Sturmian bounds for H₆⁵⁺ as a piece of the body-centred cubic lattice

Nuclei 1–6, each of charge 1, are fixed at (0,0,0), (1,1,1), (2,2,0), (3,1,1), (4,2,0) and (5,3,1), in units of 2.5/√3. An electron in ℝ³, at distances r₁, …, r₆ from them, has H = −½Δ − 1/r₁ − … − 1/r₆ in atomic units. We enclose its ground energy E.

Bounds are rounded outwards (lower ones down, upper ones up), and the ratios Mv/v up for E's lower bound and down for its upper one. Gaps and percentages of −E come from the printed bounds.

The point group Ci makes the sites within {1,6}, {2,5} and {3,4} equivalent. The table gives the distances Rᵢⱼ, the potential of the other charges Zⱼ, and ⟨H⟩ (rounded up) in each nucleus's own 1s orbital. Distances, overlaps and matrices are shown rounded, but used unrounded.
site | to 1 | to 2 | to 3 | to 4 | to 5 | to 6 | Σ Zⱼ/Rᵢⱼ | 1s energy
1 | 0 | 2.5 | 4.08 | 4.79 | 6.45 | 8.54 | 1.13 | −1.61
2 | 2.5 | 0 | 2.5 | 2.89 | 4.79 | 6.45 | 1.51 | −1.98
3 | 4.08 | 2.5 | 0 | 2.5 | 2.89 | 4.79 | 1.60 | −2.07
Site 3 gives E ≤ −2.07, and merging all 6 units of charge gives E ≥ −18.

In the inner product of −½Δ + k²/2, k/rᵢ = Σₙ Pᵢₙ/n, where Pᵢₙ projects on the n² Sturmians of shell n about site i (hydrogen orbitals, all with exponent k). So H ≥ −k²/2 exactly when K = Σ ZᵢPᵢₙ/n is at most k (Birman–Schwinger). Past shell N, replacing 1/n by 1/(N+1) raises K and gives a lower bound on E, while replacing it by 0 gives an upper bound. As Σₙ Pᵢₙ = 1, either leaves a finite matrix.

For N = 1, K ≤ 3 + ½Σ ZᵢPᵢ₁, and that sum's nonzero eigenvalues are those of Mᵢⱼ = S(Rᵢⱼ)Zⱼ, with the overlap S(R) = (1+kR)e^(−kR). For a positive v, the top one lies between the least and greatest (Mv)ᵢ/vᵢ (Collatz–Wielandt). At k = 3.55, S(2.5) = 0.0014 and the rest are under 0.0005. With v = 1 the greatest ratio is 1.004. So K ≤ 3 + 1.004/2 ≤ 3.55, and E ≥ −6.30125.
For the upper bound, K ≥ Σ ZᵢPᵢ₁. At k = 1.35, S(2.5) = 0.150, S(2.89) = 0.099, S(4.08) = 0.026, S(4.79) = 0.012, S(6.45) = 0.0016 and the rest are under 0.0005. Here are M, with its columns summed over equivalent sites, and a v:
M | 1,6 | 2,5 | 3,4 | v | Mv/v
1 | 1.000 | 0.151 | 0.038 | 2 | 1.397
2 | 0.151 | 1.012 | 0.249 | 4 | 1.398
3 | 0.038 | 0.249 | 1.150 | 5 | 1.364
So K reaches 1.364 ≥ 1.35, and E ≤ −0.91125.

More shells, with k tuned, give these bounds in interval arithmetic. Only functions invariant under Ci are needed, as the ground state is positive.
N | functions | tail 6/(N+1) | lower | upper | gap/(−E) | time
1 | 3 | 3 | −6.14 | −0.93 | 228% | 20 ms
2 | 15 | 2 | −3.60 | −1.31 | 100% | 20 ms
3 | 42 | 3/2 | −2.74 | −1.67 | 47% | 20 ms
4 | 90 | 6/5 | −2.47 | −1.92 | 24% | 30 ms
6 | 273 | 6/7 | −2.33 | −2.18 | 6.6% | 60 ms
8 | 612 | 2/3 | −2.306 | −2.268 | 1.7% | 0.3 s
12 | 1950 | 6/13 | −2.297 | −2.285 | 0.53% | 3.9 s
From N = 8 to 12 the gap falls like N^−2.8. The upper bound passes site 3's −2.07 by N = 6. An uncertified Ritz calculation in 294 Gaussians gives −2.293.

A cut only misprices the weight beyond it. Here, uncertified, are the N = 12 trial state's weights ⟨Pᵢₙ⟩ in percent, the Gaussians' ⟨1/rᵢ⟩ = −∂E/∂Zᵢ, and the same derivative of the N = 2 lower bound.
site | n=1 | 2 | 3 | 4 | 5 | 6 | 7 | 8 | n>8 | ⟨1/rᵢ⟩ | at N=2
1 | 0.3 | 1.3 | 5.4 | 14.2 | 22.9 | 24.0 | 16.4 | 7.1 | 8.4 | 0.244 | 0.921
2 | 9.0 | 14.8 | 24.5 | 27.2 | 14.6 | 4.5 | 1.8 | 1.1 | 2.5 | 0.465 | 1.18
3 | 25.3 | 28.6 | 25.8 | 13.9 | 3.1 | 1.2 | 0.7 | 0.4 | 1.0 | 0.689 | 1.35
So ⟨−½Δ⟩ ≈ −2.293 + 2×0.244 + 2×0.465 + 2×0.689 ≈ 0.50. Cutting only some sites from 8 shells to 2 drops the lower bound from −2.306 to −2.792 for {1,6} (21% of −E), −2.525 for {2,5} (9.6%) and −2.425 for {3,4} (5.2%).

Multiplying every length by t, at N = 8, with the nuclear repulsion U ≥ 4.236/t:
t | E | gap/(−E) | E + U at least
0.25 | [−6.2564, −6.2472] | 0.15% | 10.6
0.5 | [−3.888, −3.872] | 0.41% | 4.58
0.75 | [−2.873, −2.848] | 0.88% | 2.77
1 | [−2.306, −2.268] | 1.7% | 1.93
1.25 | [−1.946, −1.888] | 3.1% | 1.44
1.5 | [−1.703, −1.614] | 5.5% | 1.12
2 | [−1.43, −1.24] | 15% | 0.688